Anticommuting sets for an Ising model with transverse fields on some sites on a graph of five sites and six bonds

Each site has a spin ½ with Pauli matrices X, Y, Z, and a string is a product of these. Enclose the lowest eigenvalue E₀ of
  (a) H = 2Z₁Z₂ + 2Z₁Z₃ − 2Z₂Z₃ + Z₂Z₄ + Z₃Z₄ − 2Z₄Z₅ − X₁ − 4X₃ − 2X₄
  (b) H = −Z₁Z₂ − Z₁Z₃ − 2Z₂Z₃ − Z₂Z₄ − Z₃Z₄ − Z₄Z₅ − 3X₁ − X₃ − 2X₅
  (c) H = Z₁Z₂ + Z₁Z₃ + Z₂Z₃ + Z₂Z₄ + Z₃Z₄ + Z₄Z₅ − 3X₃

Bounds are rounded outwards (lower ones down, upper ones up). Percentages come from the rounded numbers as printed.

(a) Giving each term its own lowest eigenvalue, E₀ ≥ −17. These terms anticommute:
  Z₁Z₂ with X₁
  Z₁Z₃ with X₁, X₃
  Z₂Z₃ with X₃
  Z₂Z₄ with X₄
  Z₃Z₄ with X₃, X₄
  Z₄Z₅ with X₄
A sum Σ aP of mutually anticommuting strings squares to Σ a², so it is at least −√(Σ a²). Splitting the terms into such groups,
  −X₁ + 2Z₁Z₂ ≥ −√(1 + 4) = −√5
  −4X₃ + 2Z₁Z₃ ≥ −√(16 + 4) = −2√5
  −2X₄ − 2Z₄Z₅ ≥ −√(4 + 4) = −2√2
  −2Z₂Z₃ + Z₂Z₄ + Z₃Z₄ ≥ −4 (term by term)
and E₀ ≥ −4 − 2√2 − 3√5 ≥ −13.5367.

Putting a = ⟨P⟩ gives Σ⟨P⟩² ≤ 1 on any such set. These inequalities can be added with weights, even where the sets overlap. The weighted sets
  2 × {Z₁Z₂, X₁}
  2 × {Z₁Z₃, X₃}
  2 × {Z₂Z₃, X₃}
  1 × {Z₂Z₄, X₄}
  1 × {Z₃Z₄, X₃}
  2 × {Z₄Z₅, X₄}
add up to 2⟨Z₁Z₂⟩² + 2⟨Z₁Z₃⟩² + 2⟨Z₂Z₃⟩² + ⟨Z₂Z₄⟩² + ⟨Z₃Z₄⟩² + 2⟨Z₄Z₅⟩² + 2⟨X₁⟩² + 5⟨X₃⟩² + 3⟨X₄⟩² ≤ 10. By Cauchy–Schwarz, with each squared coupling divided by its coefficient in that sum,
  ⟨H⟩² ≤ 10·(4/2 + 4/2 + 4/2 + 1 + 1 + 4/2 + 1/2 + 16/5 + 4/3) = 451/3,
so E₀ ≥ −12.2611.

For an upper bound, take these blocks side by side (unnormalized, with Z = 1 on ↑):
  6|↑↓⟩ + |↓↓⟩ on sites 1 and 2, with ⟨X₁⟩ = 12/37, ⟨Z₁⟩ = 35/37, ⟨Z₂⟩ = −1, ⟨Z₁Z₂⟩ = −35/37
  |↑⟩ + 3|↓⟩ on site 3, with ⟨X₃⟩ = 3/5, ⟨Z₃⟩ = −4/5
  4|↑↑⟩ + |↓↑⟩ on sites 4 and 5, with ⟨X₄⟩ = 8/17, ⟨Z₄⟩ = ⟨Z₄Z₅⟩ = 15/17
A term's mean is the product of its parts' means in the blocks. This gives ⟨H⟩ = 2·(−35/37) + 2·(35/37)·(−4/5) − 2·(−1)·(−4/5) + (−1)·(15/17) + (−4/5)·(15/17) − 2·(15/17) − 12/37 − 4·(3/5) − 2·(8/17) = −7563/629 ≤ −12.0238.

Hence −12.2611 ≤ E₀ ≤ −12.0238, a gap of 2.0% of the trial energy's depth below the spectrum's mean (at 0). Numerically (uncertified) E₀ ≈ −12.0527, so the lower bound has 88% of the slack.

(b) Term by term, E₀ ≥ −13. These terms anticommute:
  Z₁Z₂ with X₁
  Z₁Z₃ with X₁, X₃
  Z₂Z₃ with X₃
  Z₃Z₄ with X₃
  Z₄Z₅ with X₅
Grouping the terms,
  −3X₁ − Z₁Z₂ ≥ −√(9 + 1) = −√10
  −X₃ − 2Z₂Z₃ ≥ −√(1 + 4) = −√5
  −2X₅ − Z₄Z₅ ≥ −√(4 + 1) = −√5
  −Z₁Z₃ − Z₂Z₄ − Z₃Z₄ ≥ −3 (term by term)
and E₀ ≥ −3 − 2√5 − √10 ≥ −10.6345.

The weighted sets
  5 × {Z₁Z₂, X₁}
  5 × {Z₁Z₃, X₁}
  6 × {Z₂Z₃, X₃}
  3 × {Z₂Z₄}
  3 × {Z₃Z₄, X₃}
  6 × {Z₄Z₅, X₅}
add up to 5⟨Z₁Z₂⟩² + 5⟨Z₁Z₃⟩² + 6⟨Z₂Z₃⟩² + 3⟨Z₂Z₄⟩² + 3⟨Z₃Z₄⟩² + 6⟨Z₄Z₅⟩² + 10⟨X₁⟩² + 9⟨X₃⟩² + 6⟨X₅⟩² ≤ 28. By Cauchy–Schwarz,
  ⟨H⟩² ≤ 28·(1/5 + 1/5 + 4/6 + 1/3 + 1/3 + 1/6 + 9/10 + 1/9 + 4/6) = 4508/45,
so E₀ ≥ −10.0089.

For an upper bound, take these blocks side by side:
  |↑⟩ + 2|↓⟩ on site 1, with ⟨X₁⟩ = 4/5, ⟨Z₁⟩ = −3/5
  |↓↑⟩ + 7|↓↓⟩ on sites 2 and 3, with ⟨Z₂⟩ = −1, ⟨X₃⟩ = 7/25, ⟨Z₃⟩ = −24/25, ⟨Z₂Z₃⟩ = 24/25
  2|↓↑⟩ + 3|↓↓⟩ on sites 4 and 5, with ⟨Z₄⟩ = −1, ⟨X₅⟩ = 12/13, ⟨Z₄Z₅⟩ = 5/13
This gives ⟨H⟩ = −(−3/5)·(−1) − (−3/5)·(−24/25) − 2·(24/25) − (−1)·(−1) − (−24/25)·(−1) − 5/13 − 3·(4/5) − 7/25 − 2·(12/13) ≤ −9.9667.

Hence −10.0089 ≤ E₀ ≤ −9.9667, a gap of 0.42% of the trial energy's depth below the spectrum's mean (at 0). Numerically E₀ ≈ −9.9840, so the lower bound has 59% of the slack.

(c) Term by term, E₀ ≥ −9. These terms anticommute:
  Z₁Z₃ with X₃
  Z₂Z₃ with X₃
  Z₃Z₄ with X₃
Grouping the terms,
  −3X₃ + Z₁Z₃ ≥ −√(9 + 1) = −√10
  Z₁Z₂ + Z₂Z₃ + Z₂Z₄ + Z₃Z₄ + Z₄Z₅ ≥ −5 (term by term)
and E₀ ≥ −5 − √10 ≥ −8.1623.

The weighted sets
  2 × {Z₁Z₂}
  3 × {Z₁Z₃, X₃}
  3 × {Z₂Z₃, X₃}
  2 × {Z₂Z₄}
  3 × {Z₃Z₄, X₃}
  2 × {Z₄Z₅}
add up to 2⟨Z₁Z₂⟩² + 3⟨Z₁Z₃⟩² + 3⟨Z₂Z₃⟩² + 2⟨Z₂Z₄⟩² + 3⟨Z₃Z₄⟩² + 2⟨Z₄Z₅⟩² + 9⟨X₃⟩² ≤ 15. By Cauchy–Schwarz,
  ⟨H⟩² ≤ 15·(1/2 + 1/3 + 1/3 + 1/2 + 1/3 + 1/2 + 9/9) = 105/2,
so E₀ ≥ −√210/2 ≥ −7.2457.

For an upper bound, take these blocks side by side:
  |↓↑⟩ on sites 1 and 2, with ⟨Z₁⟩ = ⟨Z₁Z₂⟩ = −1, ⟨Z₂⟩ = 1
  4|↑↓↑⟩ + 3|↓↓↑⟩ on sites 3, 4 and 5, with ⟨X₃⟩ = 24/25, ⟨Z₃⟩ = 7/25, ⟨Z₄⟩ = ⟨Z₄Z₅⟩ = −1, ⟨Z₃Z₄⟩ = −7/25
This gives ⟨H⟩ = −1 + (−1)·(7/25) + 7/25 − 1 − 7/25 − 1 − 3·(24/25) = −6.16.

Hence −7.2457 ≤ E₀ ≤ −6.16, a gap of 18% of the trial energy's depth below the spectrum's mean (at 0). Numerically E₀ ≈ −6.1623, so the lower bound has over 99% of the slack.